Exactly solvable pieces for the spin-1/2 Heisenberg model on the triangle-decorated Union Jack lattice, J = (1, 3/4, 1/2, 1/2, 2/3)

Spins 1/2 sit on the infinite Union Jack lattice with an extra site joined to both ends of every bond. Its 2D cell has eight sites (A, B, C1, C2, D1 to D4), and A(1,0) is A shifted by (1,0) cells. Each cell's 18 bonds form five symmetry classes:
class 1, J₁ = 1: A–A(1,0), A–A(0,1) (original bonds, making a connected net)
class 2, J₂ = 3/4: A–C1, A–C1(−1,0), A–C2, A–C2(0,1) (making a connected net)
class 3, J₃ = 1/2: A–B, A–B(−1,0), A–B(0,1), A–B(−1,1) (original bonds, making a connected net)
class 4, J₄ = 1/2: A–D1, A–D2, A–D3, A–D4(−1,0) (making four-arm stars)
class 5, J₅ = 2/3: B–D1, B–D2(0,−1), B–D3(1,−1), B–D4 (making four-arm stars)
H = Σ J Sᵢ·Sⱼ counts each bond once, with ħ = 1. Bound the ground-state energy per site, e.

Decimal bounds are rounded outwards (lower ones down, upper ones up). Gaps and percentages come from the printed numbers.

Let cₖ be the mean of ⟨S·S⟩ over class k. The classes have 1/4, 1/2, 1/2, 1/2 and 1/2 bonds per site, so e = (1/4)c₁ + (3/8)c₂ + (1/4)c₃ + (1/4)c₄ + (1/3)c₅. An operator inequality on a small piece, averaged over its symmetry copies, constrains c₁, c₂, c₃, c₄ and c₅ in any state. Minimizing e under such constraints gives a lower bound. A piece's sites are numbered as listed, and a sum of spins shares its letter with its quantum number.

Single bonds allow −3/4 ≤ c₁, c₂, c₃, c₄, c₅ ≤ 1/4, so e ≥ −35/32, with the optimum c = (−3/4, −3/4, −3/4, −3/4, −3/4).

Stars.
(a) On the four-arm star {B, D1, D4, D2(0,−1), D3(1,−1)}, K = S₂+S₃+S₄+S₅ and T = S₁+K give S₁·K = (1/2)T(T+1) − (1/2)K(K+1) − 3/8, with minimum −3/2 at (K, T) = (2, 3/2) (next −1 at (1, 1/2), then 0 at (0, 1/2)). Its four bonds of class 5 give 4c₅ ≥ −3/2, which the last optimum's −3 violates.
(b) On the eight-arm star {A, C1, C2, D1, D2, D3, C1(−1,0), C2(0,1), D4(−1,0)}, K = S₂+…+S₉ and T = S₁+K give S₁·K = (1/2)T(T+1) − (1/2)K(K+1) − 3/8, with minimum −5/2 at (K, T) = (4, 7/2) (next −2 at (3, 5/2), then −3/2 at (2, 3/2)). Its bonds 1–2, 1–3, 1–7, 1–8 (class 2) and 1–4, 1–5, 1–6, 1–9 (class 4) give 4c₂ + 4c₄ ≥ −5/2, which the last optimum's −6 violates.
(c) The eight-arm star {A, C1, C2, A(1,0), A(−1,0), A(0,1), A(0,−1), C1(−1,0), C2(0,1)} has the levels of (b). Its bonds 1–4, 1–5, 1–6, 1–7 (class 1) and 1–2, 1–3, 1–8, 1–9 (class 2) give 4c₁ + 4c₂ ≥ −5/2, which the last optimum's −6 violates.
(d) The eight-arm star {B, A, D1, D4, A(1,0), A(0,−1), D2(0,−1), A(1,−1), D3(1,−1)} has the levels of (b). Its bonds 1–2, 1–5, 1–6, 1–8 (class 3) and 1–3, 1–4, 1–7, 1–9 (class 5) give 4c₃ + 4c₅ ≥ −5/2, which the last optimum's −6 violates.
(e) On the twelve-arm star {A, C1, C2, D1, D2, D3, A(1,0), A(−1,0), A(0,1), A(0,−1), C1(−1,0), C2(0,1), D4(−1,0)}, K = S₂+…+S₁₃ and T = S₁+K give S₁·K = (1/2)T(T+1) − (1/2)K(K+1) − 3/8, with minimum −7/2 at (K, T) = (6, 11/2) (next −3 at (5, 9/2), then −5/2 at (4, 7/2)). Its four class-1, four class-2 and four class-4 bonds give 4c₁ + 4c₂ + 4c₄ ≥ −7/2, which the last optimum's −9 violates.
By (a), (b), (c), (d) and (e), e = (1/48)(4c₅) + (1/32)(4c₂ + 4c₄) + (1/32)(4c₁ + 4c₂) + (1/16)(4c₃ + 4c₅) + (1/32)(4c₁ + 4c₂ + 4c₄) ≥ −1/32 − 5/64 − 5/64 − 5/32 − 7/64 = −29/64, now at c = (−1/4, −3/8, −1/4, −1/4, −3/8).

Simplices.
(f) On the triangle {A, C1, A(1,0)}, T = S₁+S₂+S₃ gives S₁·S₂ + S₁·S₃ + S₂·S₃ = (1/2)T(T+1) − 9/8, with minimum −3/4 at T = 1/2 (next 3/4 at 3/2). Its bonds 1–3 (class 1) and 1–2, 2–3 (class 2) give c₁ + 2c₂ ≥ −3/4, which the last optimum's −1 violates.
(g) The triangle {A, B, D1} has the levels of (f). Its bonds 1–2 (class 3), 1–3 (class 4) and 2–3 (class 5) give c₃ + c₄ + c₅ ≥ −3/4, which the last optimum's −7/8 violates.
The new optimum also rests on a piece of an earlier kind.
(h) The four-arm star {A, A(1,0), A(−1,0), A(0,1), A(0,−1)} has the levels of (a). Its four bonds of class 1 give 4c₁ ≥ −3/2, which the last optimum's −1 satisfies.
By (h), (a), (f) and (g), e = (1/64)(4c₁) + (1/48)(4c₅) + (3/16)(c₁ + 2c₂) + (1/4)(c₃ + c₄ + c₅) ≥ −3/128 − 1/32 − 9/64 − 3/16 = −49/128, now at c = (−3/8, −3/16, −1/8, −1/4, −3/8).

Complete multipartite pieces gain nothing, as c = (−3/8, −3/16, −1/8, −1/4, −3/8) still satisfies all 8 inequalities kept for these pieces, which aren't listed here.

Pieces with weighted inner bonds.
(i) On the four-triangle windmill {B, A, D1, D4, A(1,0), A(0,−1), D2(0,−1), A(1,−1), D3(1,−1)}, K = S₂+S₃, L = S₄+S₅, M = S₆+S₇, N = S₈+S₉, P = K+L+M+N and T = S₁+P give 2S₁·P + S₈·S₉ + S₆·S₇ + S₄·S₅ + S₂·S₃ = T(T+1) − P(P+1) + (1/2)N(N+1) + (1/2)M(M+1) + (1/2)L(L+1) + (1/2)K(K+1) − 15/4, with minimum −4 at (K, L, M, N, P, T) = (0, 0, 0, 1, 1, 1/2), (0, 0, 1, 1, 2, 3/2), (0, 1, 1, 1, 3, 5/2) and (1, 1, 1, 1, 4, 7/2) (next −3), up to swapping like groups of sites. Its four class-3, four class-4 and four class-5 bonds, counted with their weights, give 8c₃ + 4c₄ + 8c₅ ≥ −4, which the last optimum's −5 violates.
(j) The four-triangle windmill {A, C1, A(1,0), C2, A(0,−1), A(−1,0), C1(−1,0), A(0,1), C2(0,1)} has the levels of (i). Its four class-1 and eight class-2 bonds, counted with their weights, give 8c₁ + 12c₂ ≥ −4, which the last optimum's −21/4 violates.
The new optimum also rests on a piece of an earlier kind.
(k) The four-arm star {A, D1, D2, D3, D4(−1,0)} has the levels of (a). Its four bonds of class 4 give 4c₄ ≥ −3/2, which the last optimum's −1 satisfies.
By (k), (a), (i) and (j), e = (1/32)(4c₄) + (1/48)(4c₅) + (1/32)(8c₃ + 4c₄ + 8c₅) + (1/32)(8c₁ + 12c₂) ≥ −3/64 − 1/32 − 1/8 − 1/8 = −21/64, now at c = (−1/8, −1/4, 1/16, −3/8, −3/8).

Trial states give upper bounds.
Point the spins in a plane, with A at 0°, B at 35°, C1 at 250°, C2 at 250°, D1 at 200°, D2 at 115°, D3 at 250°, D4 at 255°, and turn them by 140° and 220° per cell along the two axes. Then c₁ = (1/4)cos 140°, c₂ = (1/4)cos 110°, c₃ = (1/16)cos 35° + (1/8)cos 105° + (1/16)cos 115°, c₄ = (1/16)cos 110° + (1/8)cos 115° + (1/16)cos 160° and c₅ = (1/16)cos 135° + (1/8)cos 140° + (1/16)cos 165°, so e ≤ −0.1818.
Put D1, D3 and D4 down and A, B, C1, C2 and D2 up, reversing with each step along the first or second axis. Then 2 of 2, 2 of 4, 2 of 4, 2 of 4 and 4 of 4 bonds are antiparallel, so c = (−1/4, 0, 0, 0, −1/4) and e ≤ −7/48 < −0.1458.
On each antiparallel bond of class 1, 2, 4 or 5, with i up and j down, now apply exp(−2iθ SˣᵢSʸⱼ), and write s = sin θ, u = cos θ. These gates commute, and a partner of spin S shortens a site's mean spin by u^(2S). Summing 2S over a site's partners gives m = 8 (A), 4 (B), 1 (C1, C2, D2, D4) and 2 (D1, D3). With g = uᵐ⁻¹, a gated bond's ⟨S·S⟩ is multiplied by gᵢgⱼ + s(gᵢ + gⱼ), and any other's by u^(2S) for each partner that its ends don't share:
  c₁ = −(1/4)u¹⁴ − (1/2)su⁷
  c₂ = −(1/8)s − (1/8)su⁷
  c₃ = (1/8)u¹⁰ − (1/8)u¹²
  c₄ = −(1/8)u⁸ + (1/8)u⁹ − (1/8)su − (1/8)su⁷
  c₅ = −(1/8)u³ − (1/8)u⁴ − (1/8)s − (1/8)su − (1/4)su³
At s = 0.31, c ≈ (−0.2321, −0.0660, 0.0072, −0.0682, −0.3517) and e ≤ −0.2152.
Or isolate the two-arm star {A, C1, C2} and the four-arm star {B, D1, D4, D2(0,−1), D3(1,−1)}, repeated in every cell. Rotation-averaged ground states make all other bonds vanish. On {A, C1, C2}, K = S₂+S₃ and T = S₁+K give (3/4)S₁·K = (3/8)T(T+1) − (3/8)K(K+1) − 9/32, with minimum −3/4 at (K, T) = (1, 1/2). On {B, D1, D4, D2(0,−1), D3(1,−1)}, K = S₂+S₃+S₄+S₅ and T = S₁+K give (2/3)S₁·K = (1/3)T(T+1) − (1/3)K(K+1) − 1/4, with minimum −1 at (K, T) = (2, 3/2). So e ≤ (−3/4 − 1)/8 = −7/32 = −0.21875.

Each row keeps the pieces above it, except in the last column. Gaps run from the exact fractions above to the −7/32 of the product of pieces, relative to its magnitude.
pieces added | inequalities kept for these pieces (the strongest for each left side) | e ≥ | gap | e ≥ from these and single bonds
single bonds | 10 | −1.0938 | 400% | −1.0938
stars | 22 | −0.4532 | 107% | −0.4532
simplices | 3 | −0.3829 | 75% | −0.4375
complete multipartite pieces | 8 | −0.3829 | 75% | −0.8438
pieces with weighted inner bonds | 57 | −0.3282 | 50% | −0.3447
The last column also rests on:
  c₁ + c₃ + c₄ + c₅ ≥ −2, from equal weights on the square {A, B, D1, A(1,0)} (opposite corners first)
  2c₃ + c₄ + 6c₅ ≥ −11/4, from weights 2 (1–2, 1–3, 1–4, 1–5) and 1 (4–5) on the 5-site piece {B, D4, D2(0,−1), A, D1}
  8c₃ + 8c₄ + 4c₅ ≥ −4, from weights 2 (1–2, 1–3, 1–4, 1–5, 1–6, 1–7, 1–8, 1–9) and 1 (2–3, 4–5, 6–7, 8–9) on the four-triangle windmill {A, B, D1, D2, B(0,1), D3, B(−1,1), B(−1,0), D4(−1,0)}
  for simplices, e = (1/16)c₁ + (1/12)c₅ + (3/16)(c₁ + 2c₂) + (1/4)(c₃ + c₄ + c₅) ≥ −3/64 − 1/16 − 9/64 − 3/16 = −7/16
  for complete multipartite pieces, e = (3/8)c₂ + (1/12)c₅ + (1/4)(c₁ + c₃ + c₄ + c₅) ≥ −9/32 − 1/16 − 1/2 = −27/32
  for pieces with weighted inner bonds, e = (5/132)(−c₃) + (5/132)(2c₃ + c₄ + 6c₅) + (7/264)(8c₃ + 8c₄ + 4c₅) + (1/32)(8c₁ + 12c₂) ≥ −5/528 − 5/48 − 7/66 − 1/8 = −91/264
Of the inequalities kept in all rows together, 76 aren't printed above, as no bound in the table needs them.

So −0.3282 ≤ e ≤ −0.2187. The product of pieces, with c = (0, −1/4, 0, 0, −3/8), leaves slack 3/2 in (k), 0 in (a), 1 in (i) and 1 in (j). Multiplied by 1/32, 1/48, 1/32 and 1/32, that is 43%, 0%, 29% and 29% of the gap of 7/64 (101% in all, owing to rounding). With e ≤ −7/32, single bonds and the lettered inequalities force c₁ ≥ −0.375; −0.500 ≤ c₂ ≤ 0.209; c₄ ≥ −0.375; c₅ ≥ −0.375.

Varying J₅ alone also uses:
  8c₃ + 8c₄ + 4c₅ ≥ −4, as above
The bound is then a broken line:
J₅ | optimal c | e ≥
0 to 1/4 | (−1/8, −1/4, −1/4, −3/8, 1/4) | −9/32 + (1/8)J₅
1/4 to 2 | (−1/8, −1/4, 1/16, −3/8, −3/8) | −13/64 − (3/16)J₅